Temple's inequality by Wick ordering in two dimensions

(a) A particle in two dimensions has H = −∇² + V with V = x⁴/5 + 2x²y² + y⁴/10 − xy/10 + y² (ħ²/2m = 1). E₀ is its lowest energy. Enclose E₀ from the mean and variance of H in a Gaussian.
(b) As in (a), with V = x⁴/5 + 2x²y² + y⁴/5 − xy/10 + y².
(c) As in (a), with V = x⁴/5 + 2x²y² + y⁴/4 − xy/10 + y².

Bounds are rounded outwards (lower ones down, upper ones up), and energy variances are rounded up. Gaps and percentages come from the rounded numbers as printed.

(a) The ground state is unchanged by every reversal of coordinates that keeps V; let E₁ be the next such level. With V₀ = x² + y²,
  V − V₀ = (1/5)(x² − 5/2)² + y⁴/10 + 2(xy − 1/40)² − 1001/800
V₀'s first such excited state is the one that grows as x² times its Gaussian, at 1 + 1 + 2 + 2 = 6, so E₁ ≥ 6 − 1001/800 > 47/10 = ρ. If E₁ ≥ ρ, then (H − E₀)(H − ρ) ≥ 0, so a state of mean energy η < ρ and variance σ² gives Temple's bounds η − σ²/(ρ − η) ≤ E₀ ≤ η.

If a Gaussian φ² gives x the variance α, the Wick powers :x²: = x² − α, :x³: = x³ − 3αx and :x⁴: = x⁴ − 6αx² + 3α² are orthogonal, with ⟨(:xⁿ:)²⟩ = n!αⁿ. Mixed powers are their products. In them, the constant term of Hφ/φ is η and the rest gives σ².

Take φ = e^(−x²/2 − y²), with variances (1/2, 1/4). Then
  Hφ/φ = x⁴/5 + 2x²y² + y⁴/10 − x² − xy/10 − 3y² + 3
    = (1/5):x⁴: + 2:x²y²: + (1/10):y⁴: + (1/10):x²: − (1/10):xy: − (37/20):y²: + 347/160
  σ² = (1/5)²(3/2) + 2²(1/16) + (1/10)²(3/32) + (1/10)²(1/2) + (1/10)²(1/8) + (37/20)²(1/8) ≤ 0.745
with 57% of that from :y²:. So η = 347/160 and E₀ ≥ 347/160 − 0.745/(47/10 − 347/160) > 1.874.

Take φ = e^(−2x²/3 − 2y²/3), with variances (3/8, 3/8). Then
  Hφ/φ = x⁴/5 + 2x²y² + y⁴/10 − 16x²/9 − xy/10 − 7y²/9 + 8/3
    = (1/5):x⁴: + 2:x²y²: + (1/10):y⁴: − (26/45):x²: − (1/10):xy: + (71/360):y²: + 4063/1920
  σ² = (1/5)²(243/512) + 2²(81/1024) + (1/10)²(243/512) + (26/45)²(9/32) + (1/10)²(9/64) + (71/360)²(9/32) ≤ 0.447
with 71% of that from :x²y²:. So η = 4063/1920 and E₀ ≥ 4063/1920 − 0.447/(47/10 − 4063/1920) > 1.943.

So 1.943 ≤ E₀ ≤ 2.117, a gap of 8.4% of the zero-point energy. Numerically (uncertified) E₀ ≈ 2.0612. On the same scale the lower bounds 1.874 and 1.943 miss it by 9.1% and 5.7%, and the upper bounds 2.169 and 2.117 by 5.2% and 2.7%.

(b) With V₀ = x² + 16y²/9,
  V − V₀ = (1/5)(x² + y²/2 − 5/2)² + (3/20)(y² − 59/54)² + (9/5)(xy − 1/36)² + y²/20 − 1738/1215
V₀'s first such excited state is the one that grows as x² times its Gaussian, at 1 + 4/3 + 2 + 2 = 19/3, so E₁ ≥ 19/3 − 1738/1215 > 49/10 = ρ.

Take φ = e^(−x²/2 − y²), with variances (1/2, 1/4). Then
  Hφ/φ = x⁴/5 + 2x²y² + y⁴/5 − x² − xy/10 − 3y² + 3
    = (1/5):x⁴: + 2:x²y²: + (1/5):y⁴: + (1/10):x²: − (1/10):xy: − (17/10):y²: + 35/16
  σ² = (1/5)²(3/2) + 2²(1/16) + (1/5)²(3/32) + (1/10)²(1/2) + (1/10)²(1/8) + (17/10)²(1/8) ≤ 0.682
with 53% of that from :y²:. So η = 35/16 and E₀ ≥ 35/16 − 0.682/(49/10 − 35/16) = 5421/2800 > 1.936.

Take φ = e^(−7x²/12 − 3y²/4), with variances (3/7, 1/3). Then
  Hφ/φ = x⁴/5 + 2x²y² + y⁴/5 − 49x²/36 − xy/10 − 5y²/4 + 8/3
    = (1/5):x⁴: + 2:x²y²: + (1/5):y⁴: − (227/1260):x²: − (1/10):xy: + (1/140):y²: + 313/147
  σ² = (1/5)²(1944/2401) + 2²(4/49) + (1/5)²(8/27) + (227/1260)²(18/49) + (1/10)²(1/7) + (1/140)²(2/9) ≤ 0.385
with 85% of that from :x²y²:. So η = 313/147 and E₀ ≥ 313/147 − 0.385/(49/10 − 313/147) > 1.990.

So 1.990 ≤ E₀ ≤ 2.130, a gap of 6.7% of the zero-point energy. Numerically (uncertified) E₀ ≈ 2.0972. On the same scale the lower bounds 1.936 and 1.990 miss it by 7.7% and 5.1%, and the upper bounds 2.188 and 2.130 by 4.3% and 1.6%.

(c) With V₀ = x² + 9y²/4,
  V − V₀ = (1/5)(x² + y² − 5/2)² + (1/20)(y² − 5/2)² + (8/5)(xy − 1/32)² − 1001/640
V₀'s first such excited state is the one that grows as x² times its Gaussian, at 1 + 3/2 + 2 + 2 = 13/2, so E₁ ≥ 13/2 − 1001/640 > 49/10 = ρ.

Take φ = e^(−x²/2 − y²), with variances (1/2, 1/4). Then
  Hφ/φ = x⁴/5 + 2x²y² + y⁴/4 − x² − xy/10 − 3y² + 3
    = (1/5):x⁴: + 2:x²y²: + (1/4):y⁴: + (1/10):x²: − (1/10):xy: − (13/8):y²: + 703/320
  σ² = (1/5)²(3/2) + 2²(1/16) + (1/4)²(3/32) + (1/10)²(1/2) + (1/10)²(1/8) + (13/8)²(1/8) ≤ 0.653
with 51% of that from :y²:. So η = 703/320 and E₀ ≥ 703/320 − 0.653/(49/10 − 703/320) > 1.955.

Take φ = e^(−5x²/8 − 3y²/4), with variances (2/5, 1/3). Then
  Hφ/φ = x⁴/5 + 2x²y² + y⁴/4 − 25x²/16 − xy/10 − 5y²/4 + 11/4
    = (1/5):x⁴: + 2:x²y²: + (1/4):y⁴: − (499/1200):x²: − (1/10):xy: + (1/20):y²: + 6463/3000
  σ² = (1/5)²(384/625) + 2²(16/225) + (1/4)²(8/27) + (499/1200)²(8/25) + (1/10)²(2/15) + (1/20)²(2/9) ≤ 0.385
with 74% of that from :x²y²:. So η = 6463/3000 and E₀ ≥ 6463/3000 − 0.385/(49/10 − 6463/3000) > 2.014.

So 2.014 ≤ E₀ ≤ 2.155, a gap of 6.7% of the zero-point energy. Numerically (uncertified) E₀ ≈ 2.1138. On the same scale the lower bounds 1.955 and 2.014 miss it by 7.5% and 4.7%, and the upper bounds 2.197 and 2.155 by 3.9% and 1.9%.